One electron on the bare nuclei of C₅H₇NO (SMILES CNc1ccoc1)

The 14 nuclei of C₅H₇NO are fixed by this idealized Z-matrix, in bohr and degrees:
C1
N2 C1 2.75
C3 N2 2.55 C1 122
C4 C3 2.65 N2 125 C1 165
C5 C4 2.6 C3 106 N2 180
O6 C5 2.55 C4 111 C3 0
C7 O6 2.55 C5 107 C4 0
H8 C1 2.05 N2 110 C3 175
H9 C1 2.05 N2 111 C3 55
H10 C1 2.05 N2 111 C3 −65
H11 N2 1.9 C1 114 H8 −25
H12 C4 2.05 C3 128 N2 0
H13 C5 2.05 C4 134 C3 180
H14 C7 2.05 C3 134 N2 0
One nonrelativistic electron in ℝ³ has H = −½Δ − Σ Zᵢ/rᵢ in atomic units. We enclose the deepest levels of this ion, C₅H₇NO⁵¹⁺.

Bounds are rounded outwards (lower ones down, upper ones up). Percentages come from the printed numbers.

Near a nucleus Z, the other 13 attract by Φ + U₁ + U₂ + …, where the multipole Uₗ has the angular mean square (Mₗrˡ)²/(2l+1), so M₁ is the field. Its 1s level should be near e = −Z²/2 − Φ. Distances are shown rounded, but all sums use them unrounded.
C1: Φ = 7/2.75 + 6/4.64 + 6/7.11 + 6/8.77 + 8/8.16 + 6/5.70 + 3×1/2.05 + 1/3.93 + 1/8.09 + 1/10.8 + 1/5.74 ≈ 9.509, so e ≈ −27.509. The fields, 0.93 from N2, 0.28 from C3, 0.24 from H8, 0.24 from H9 and 9 more, combine to M₁ = 1.45; M₂ = 0.317 and M₃ = 0.227.
N2: Φ = 6/2.75 + 6/2.55 + 6/4.61 + 6/6.66 + 8/6.73 + 6/4.68 + 1/3.95 + 2×1/3.98 + 1/1.9 + 1/5.40 + 1/8.65 + 1/5.69 ≈ 10.966, so e ≈ −35.466. The fields, 0.92 from C3, 0.79 from C1, 0.28 from C4, 0.28 from H11 and 9 more, combine to M₁ = 1.27; M₂ = 0.565 and M₃ = 0.270.
C3: Φ = 6/4.64 + 7/2.55 + 6/2.65 + 6/4.19 + 8/4.25 + 6/2.64 + 1/6.30 + 1/5.19 + 1/5.31 + 1/3.88 + 1/4.23 + 1/6.23 + 1/4.32 ≈ 13.317, so e ≈ −31.317. The fields, 1.1 from N2, 0.86 from C7, 0.85 from C4, 0.44 from O6 and 9 more, combine to M₁ = 0.410; M₂ = 0.779 and M₃ = 0.295.
C4: Φ = 6/7.11 + 7/4.61 + 6/2.65 + 6/2.6 + 8/4.24 + 6/4.23 + 1/8.56 + 1/7.82 + 1/7.67 + 1/5.08 + 1/2.05 + 1/4.29 + 1/6.26 ≈ 11.691, so e ≈ −29.691. The fields, 0.89 from C5, 0.85 from C3, 0.44 from O6, 0.34 from C7 and 9 more, combine to M₁ = 1.75; M₂ = 0.541 and M₃ = 0.237.
C5: Φ = 6/8.77 + 7/6.66 + 6/4.19 + 6/2.6 + 8/2.55 + 6/4.10 + 1/10.5 + 1/9.07 + 1/9.10 + 1/7.51 + 1/4.15 + 1/2.05 + 1/5.99 ≈ 11.419, so e ≈ −29.419. The fields, 1.2 from O6, 0.89 from C4, 0.36 from C7, 0.34 from C3 and 9 more, combine to M₁ = 1.94; M₂ = 0.587 and M₃ = 0.291.
O6: Φ = 6/8.16 + 7/6.73 + 6/4.25 + 6/4.24 + 2×6/2.55 + 1/10.1 + 1/7.99 + 1/8.34 + 1/8.11 + 1/6.21 + 1/3.89 + 1/3.91 ≈ 10.448, so e ≈ −42.448. The fields, 0.92 from C5, 0.92 from C7, 0.33 from C4, 0.33 from C3 and 9 more, combine to M₁ = 2.03; M₂ = 0.487 and M₃ = 0.236.
C7: Φ = 6/5.70 + 7/4.68 + 6/2.64 + 6/4.23 + 6/4.10 + 8/2.55 + 1/7.67 + 1/5.45 + 1/5.99 + 1/6.35 + 1/6.23 + 1/5.98 + 1/2.05 ≈ 12.296, so e ≈ −30.296. The fields, 1.2 from O6, 0.86 from C3, 0.36 from C5, 0.34 from C4 and 9 more, combine to M₁ = 1.66; M₂ = 0.625 and M₃ = 0.285.

Cutting space into disjoint balls and their exterior, with Neumann conditions, lowers every level. For a nucleus alone in a ball of radius d, the slopes of hydrogen's regular s and p solutions at Zd give floors, in units of Z²: O (d = 0.7) has its first two levels above −0.503×64 and −0.181×64; N (d = 0.8) has its first two levels above −0.503×49 and −0.181×49; C (d = 0.9) has its first two levels above −0.504×36 and −0.183×36; H (d = 0.6) has no level under −2.557. In C3's ball the others attract by at most Σ Z/(distance − 0.9) ≈ 6/3.74 + 7/1.65 + 6/1.75 + 6/3.29 + 8/3.35 + 6/1.74 + 1/5.40 + 1/4.29 + 1/4.41 + 1/2.98 + 1/3.33 + 1/5.33 + 1/3.42, which rounds up to 18.7. The exterior's potential is harmonic, so it is lowest on some ball's surface. For each ball, here are that attraction, the floors under its first two levels, and the floor under the potential on its surface.
ball | others | first | second | surface
C1 | 12.9 | −31.1 | −19.5 | −19.6
N2 | 14.5 | −39.2 | −23.4 | −23.3
C3 | 18.7 | −36.9 | −25.3 | −25.4
C4 | 16.1 | −34.3 | −22.7 | −22.8
C5 | 16.0 | −34.2 | −22.6 | −22.7
O6 | 13.2 | −45.4 | −24.8 | −24.7
C7 | 17.1 | −35.3 | −23.7 | −23.8
H11 (the worst H) | 14.6 | −17.2 | – | −16.3
So at most 7 levels lie under ρ = −25.4, set by C3's surface, and the ground energy is at least −45.4, against −1352 for the united atom.

With that count, Temple's lower bound lies about σ²/(−25.4 − e) under the energy of a trial function with variance σ². A plain 1s has σ² ≈ M₁²/Z² + 9M₂²/2Z⁴ + 45M₃²/Z⁶. The factor 1 + Σ Uₗ(1/(lZ²) + r/((l+1)Z)), over l ≤ L, cancels those multipoles and gains about 9M₁²/4Z⁴ + 15M₂²/2Z⁶ + 525M₃²/8Z⁸.
C1: σ² ≈ 1.45²/36 + 0.317²/288 + 0.227²/1037 ≈ 0.059, and with every remainder bounded it is at most 0.059, costing 0.059/2.11 = 0.028. Polarizing gains 0.0037 + 1.6×10⁻⁵ + 2.0×10⁻⁶, and leaves σ² ≤ 0.00082, 0.00021, 0.00014 for L = 1, 2, 3.
N2: σ² ≈ 1.27²/49 + 0.565²/534 + 0.270²/2614 ≈ 0.034, and with every remainder bounded it is at most 0.034, costing 0.034/10.1 = 0.0034. Polarizing gains 0.0015 + 2.0×10⁻⁵ + 8.3×10⁻⁷, and leaves σ² ≤ 0.00073, 5.9×10⁻⁵, 2.3×10⁻⁵ for L = 1, 2, 3.
C3: σ² ≈ 0.410²/36 + 0.779²/288 + 0.295²/1037 ≈ 0.0069, and with every remainder bounded it is at most 0.0070, costing 0.0070/5.92 = 0.0012. Polarizing gains 0.00029 + 9.8×10⁻⁵ + 3.4×10⁻⁶, and leaves σ² ≤ 0.0023, 0.00011, 1.4×10⁻⁵ for L = 1, 2, 3.
C4: σ² ≈ 1.75²/36 + 0.541²/288 + 0.237²/1037 ≈ 0.086, and with every remainder bounded it is at most 0.087, costing 0.087/4.29 = 0.020. Polarizing gains 0.0053 + 4.7×10⁻⁵ + 2.2×10⁻⁶, and leaves σ² ≤ 0.0017, 0.00032, 0.00025 for L = 1, 2, 3.
C5: σ² ≈ 1.94²/36 + 0.587²/288 + 0.291²/1037 ≈ 0.11, and with every remainder bounded it is at most 0.11, costing 0.11/4.02 = 0.027. Polarizing gains 0.0065 + 5.5×10⁻⁵ + 3.3×10⁻⁶, and leaves σ² ≤ 0.0021, 0.00048, 0.00038 for L = 1, 2, 3.
O6: σ² ≈ 2.03²/64 + 0.487²/910 + 0.236²/5825 ≈ 0.065, and with every remainder bounded it is at most 0.065, costing 0.065/17.0 = 0.0038. Polarizing gains 0.0023 + 6.8×10⁻⁶ + 2.2×10⁻⁷, and leaves σ² ≤ 0.00036, 5.0×10⁻⁵, 3.8×10⁻⁵ for L = 1, 2, 3.
C7: σ² ≈ 1.66²/36 + 0.625²/288 + 0.285²/1037 ≈ 0.078, and with every remainder bounded it is at most 0.079, costing 0.079/4.90 = 0.016. Polarizing gains 0.0048 + 6.3×10⁻⁵ + 3.2×10⁻⁶, and leaves σ² ≤ 0.0020, 0.00032, 0.00022 for L = 1, 2, 3.

Lehmann's method treats the 7 functions together: if (H−λ)(H−ρ) is negative on the span of m of them, m levels lie between λ and ρ. Terms between sites are bounded by Cauchy–Schwarz. This and Ritz's upper bounds take 1.1 s of interval arithmetic. The table has each level's enclosure without polarization, its widths before rounding as L grows, and the best enclosure.
level | near | L=0 | widths at L=1, 2, 3 | best | width/Φ
1 | O6 | [−42.4523, −42.4484] | 2×10⁻⁵, 3×10⁻⁶, 2×10⁻⁶ | [−42.450747, −42.450744] | 3×10⁻⁵%
2 | N2 | [−35.4693, −35.4659] | 7×10⁻⁵, 6×10⁻⁶, 2×10⁻⁶ | [−35.467457, −35.467454] | 3×10⁻⁵%
3 | C3 | [−31.3178, −31.3165] | 0.0004, 2×10⁻⁵, 3×10⁻⁶ | [−31.316939, −31.316935] | 3×10⁻⁵%
4 | C7 | [−30.312, −30.295] | 0.0004, 6×10⁻⁵, 4×10⁻⁵ | [−30.30051, −30.30046] | 0.0004%
5 | C4 | [−29.712, −29.691] | 0.0004, 7×10⁻⁵, 6×10⁻⁵ | [−29.69655, −29.69648] | 0.0006%
6 | C5 | [−29.445, −29.418] | 0.0005, 0.0001, 9×10⁻⁵ | [−29.42522, −29.42512] | 0.0009%
7 | C1 | [−27.538, −27.509] | 0.0004, 9×10⁻⁵, 6×10⁻⁵ | [−27.51301, −27.51294] | 0.0007%

The C levels spread over at least 3.80, from C3 up to C1. To more digits C5's e is in [−29.4185298, −29.4185297], so level 6 lies between 0.00659 and 0.00670 below it. The balls' −45.4 was 6.9% too low.